Bounds on the spin states of a dimer of e_g ions with two electrons

The cluster has four orbitals and two electrons, with model parameters in eV:
- ion A: orbitals z² and x²−y² at ε = 0, with x²−y² raised by 0.5; U = 2.5, J = 0.5
- ion B: orbitals z² and x²−y² at ε = −1, with x²−y² raised by 0.5; U = 2.5, J = 0.5
Each atom has Σ εᵢnᵢ + U Σ nᵢ↑nᵢ↓, plus Kanamori's (U − 5J/2)nᵢnⱼ − 2J Sᵢ·Sⱼ + J(c†ᵢ↑c†ᵢ↓cⱼ↓cⱼ↑ + h.c.) for each pair of its orbitals. The hopping −t Σσ (c†ᵢσ cⱼσ + h.c.) has t = 0.8 for A(z²)–B(z²); t = 0.2 for A(x²−y²)–B(x²−y²).

E(S) is this finite model's lowest energy with total spin S, measured from −1 eV, the rounded minimum without hopping. Which spin is lowest, and how much of the Hilbert space does a proof need?

Bounds are rounded outwards (lower ones down, upper ones up, after a tiny safety margin that can shift even round values). Unless stated otherwise, differences and percentages come from the printed numbers.

Write n(s) for an atom with n electrons and spin s. The atomic multiplets used below are
- A: 0(0) at 0; 1(1/2) at 0 and 0.5; 2(1) at 1.5; 2(0) at 2.293 and 3.707
- B: 0(0) at 0; 1(1/2) at −1 and −0.5; 2(1) at −0.5; 2(0) at 0.293 and 1.707

Sort the states of spin S into classes by the multiplet on each atom. If a state's parts have lengths xₖ, then ⟨H⟩ ≥ Σ fₖxₖ² − 2Σ τₖₗxₖxₗ, where fₖ is class k's atomic energy and τₖₗ, for l < k, is the norm of the hopping between two classes. So this comparison matrix's lowest eigenvalue bounds E(S) from below. H also conserves the parity of the electron count in each of {A(z²), B(z²)} and {A(x²−y²), B(x²−y²)}, so each parity sector can have its own matrix, and E(S) is at least the least of their bounds. Numerically a lowest state lies in (even, even) for S = 0 and (odd, odd) for S = 1. There the matrix has six classes for S = 0 and four classes for S = 1.

class | A B | f | τ to earlier rows, S = 0 | τ to earlier rows, S = 1 | x² at the bound, S = 0 | true weight
1 | 1(1/2) 1(1/2) | 0 | – | no such state | 0.752 | 0.757
2 | 0(0) 2(1) | 0.5 | no such state | – | – | –
3 | 1(1/2) 1(1/2) | −0.5 + 1 = 0.5 | no such state | 0.800 to 2 | – | –
4 | 1(1/2) 1(1/2) | 0.5 − 1 + 1 = 0.5 | no such state | 0.200 to 2 | – | –
5 | 1(1/2) 1(1/2) | 1 | – | no such state | 0.004 | 0.0002
6 | 0(0) 2(0) | 1.293 | 1.05 to 1, 0.108 to 5 | no such state | 0.179 | 0.179
7 | 2(1) 0(0) | 2.5 | no such state | 0.200 to 3, 0.800 to 4 | – | –
8 | 0(0) 2(0) | 2.707 | 0.433 to 1, 0.261 to 5 | no such state | 0.012 | 0.011
9 | 2(0) 0(0) | 3.293 | 1.05 to 1, 0.108 to 5 | no such state | 0.048 | 0.048
10 | 2(0) 0(0) | 4.707 | 0.433 to 1, 0.261 to 5 | no such state | 0.005 | 0.005

With their entries unrounded, the matrices' lowest eigenvalues are at least −0.8648 and −0.3589. Next, keep all states below a cut in f. Alone they give an upper bound. Keeping their coupling to the rest, whose own block is replaced by floors from its comparison matrix, gives a lower bound. For S = 0 the cuts keep 3 and 7 of 10 states. The last row is a verified diagonalization, and the others took 0.05 s in all.

method | E(0) | E(1)
classes by charge alone | ≥ −0.892 | ≥ −0.753
classes by multiplet | ≥ −0.865 | ≥ −0.359
classes by multiplet and parity | ≥ −0.865 | ≥ −0.359
cut at 1 eV | [−0.865, 0.001] | [−0.359, −0.324]
cut at 3 eV | [−0.858, −0.625] | [−0.359, −0.358]
all states | [−0.8579, −0.8578] | [−0.3589, −0.3588]

For S = 0 the multiplet bound in the sector shown misses the last row's upper end by 0.007 eV, or 0.82% of |E(0)|, which measures the gain from hopping. Making the true state's couplings between classes all negative accounts for 100% of the unrounded slack; that part is interference around loops of classes. The ground state is a singlet, and the triplet is 498.9 to 499.1 meV higher. Given its upper bound, the rows down to classes by charge alone already exclude the other spin shown.

With every hopping scaled, the bound by multiplet and parity and a numerical eigenvector give these brackets.

factor | E(0) | E(1) | width/|E(0)|
0.25 | [−0.07689, −0.07678] | [−0.00001, 0.00001] | 0.14%
0.5 | [−0.2770, −0.2758] | [−0.00001, 0.00001] | 0.44%
1.5 | [−1.559, −1.542] | [−0.80954, −0.80953] | 1.1%
2 | [−2.298, −2.270] | [−1.27039, −1.27038] | 1.2%